Replacing an exponential by a rational function for a Yukawa well in two dimensions

(a) A particle in two dimensions has H = −∇² + V with V = 2r − 20e^(−r)/r (ħ²/2m = 1). E₀ is its lowest energy with angular momentum ℓ = 1. Enclose E₀ using only rational arithmetic for the lower bound.
(b) As in (a), with ℓ = 2.

Bounds are rounded outwards (lower ones down, upper ones up). Gaps and percentages come from the rounded numbers as printed.

(a) Writing ψ = re^(iθ)f(r) makes f a radial function in 4 dimensions, with ∇²f = f″ + 3f′/r and weight r³.

For real W(r), integrating ‖f′ + Wf‖² by parts gives H = A†A + U, with A = d/dr + W and U = V + div W − W², where div W = W′ + 3W/r (it is enough to treat f that vanish near r = 0). As A†A ≥ 0, E₀ ≥ inf U, and a number lies under U if the difference can be written with no negative term. Cutting the series of e^r makes the well deeper, so V may be replaced by a rational function under it.

With V ≥ 2r − 20/(r + r²) and W = (17r + 20)/(3(r + 1)),
  div W − W² = −(289r³ + 527r² + 76r − 180)/(9r(r + 1)²)
  (r + 1)²(U + 256/9) = 2r³ + r²/3 + r/3 ≥ 0
so E₀ ≥ −256/9 > −28.4445.

With V ≥ 2r − 20/(r + r² + r³/2) and W = (292r + 335)/(50(r + 1)),
  div W − W² = −(85264r³ + 151840r² + 20325r − 50250)/(2500r(r + 1)²)
  r(r + 1)²(r² + 2r + 2)(U + 1341/50) = 2r⁶ + 893r⁵/1250 − 4792r⁴/625 + 4817r³/2500 + 911r²/125 − 121r/50 + 1/5 = (r − 1/6)²[(r − 4/3)²(2r² + 567r/100 + 81/20) + 2611r³/2500 + 5671r²/22500] + 25331r³/135000 + 373r²/7500 ≥ 0
so E₀ ≥ −1341/50 = −26.82.

Upper bound. With the true V, f = e^(−ar) has ⟨H⟩ = a² + 4/a − (40a/3)(2a/(2a + 1))³, least near a = 6.53. For a = 13/2, E₀ ≤ 169/4 + 8/13 − (260/3)(13/14)³ < −26.5248.

So −26.8200 ≤ E₀ ≤ −26.5248, a gap of 0.69% of the kinetic energy (42.6). Numerically (uncertified) E₀ ≈ −26.52910. On the same scale the lower bounds −28.4445 and −26.8200 miss it by 4.5% and 0.68%, and the upper by 0.010%.

(b) Writing ψ = r²e^(2iθ)f(r) makes f a radial function in 6 dimensions, with ∇²f = f″ + 5f′/r and weight r⁵.

For real W(r), integrating ‖f′ + Wf‖² by parts gives H = A†A + U, with A = d/dr + W and U = V + div W − W², where div W = W′ + 5W/r (it is enough to treat f that vanish near r = 0).

With V ≥ 2r − 20/(r + r²) and W = (3r + 4)/(r + 1),
  div W − W² = −(9r³ + 9r² − 18r − 20)/(r(r + 1)²)
  (r + 1)²(U + 13/4) = 2r³ − 7r²/4 − r/2 + 5/4 = (r − 1)²(2r + 5/4) + r² ≥ 0
so E₀ ≥ −13/4 = −3.25.

With V ≥ 2r − 20/(r + r² + r³/2) and W = 11(2r + 3)/(8(r + 1)),
  div W − W² = −11(44r³ + 52r² − 93r − 120)/(64r(r + 1)²)
  r(r + 1)²(r² + 2r + 2)(U + 17/16) = 2r⁶ + 3r⁵/2 − 93r⁴/16 + 155r³/64 + 163r²/32 − 149r/32 + 5/4 = (r − 1/2)²[(r − 1)²(2r² + 15r/2 + 145/32) + 181r²/32 + 19r/64] + 49r/256 + 15/128 ≥ 0
so E₀ ≥ −17/16 > −1.063.

Upper bound. With the true V, f = e^(−ar) has ⟨H⟩ = a² + 6/a − 8a(2a/(2a + 1))⁵, least near a = 3.59. For a = 7/2, E₀ ≤ 49/4 + 12/7 − 28(7/8)⁵ < −0.397.

So −1.063 ≤ E₀ ≤ −0.397, a gap of 5.2% of the kinetic energy (12.9). Numerically (uncertified) E₀ ≈ −0.4149. On the same scale the lower bounds −3.250 and −1.063 miss it by 22% and 5.0%, and the upper by 0.14%.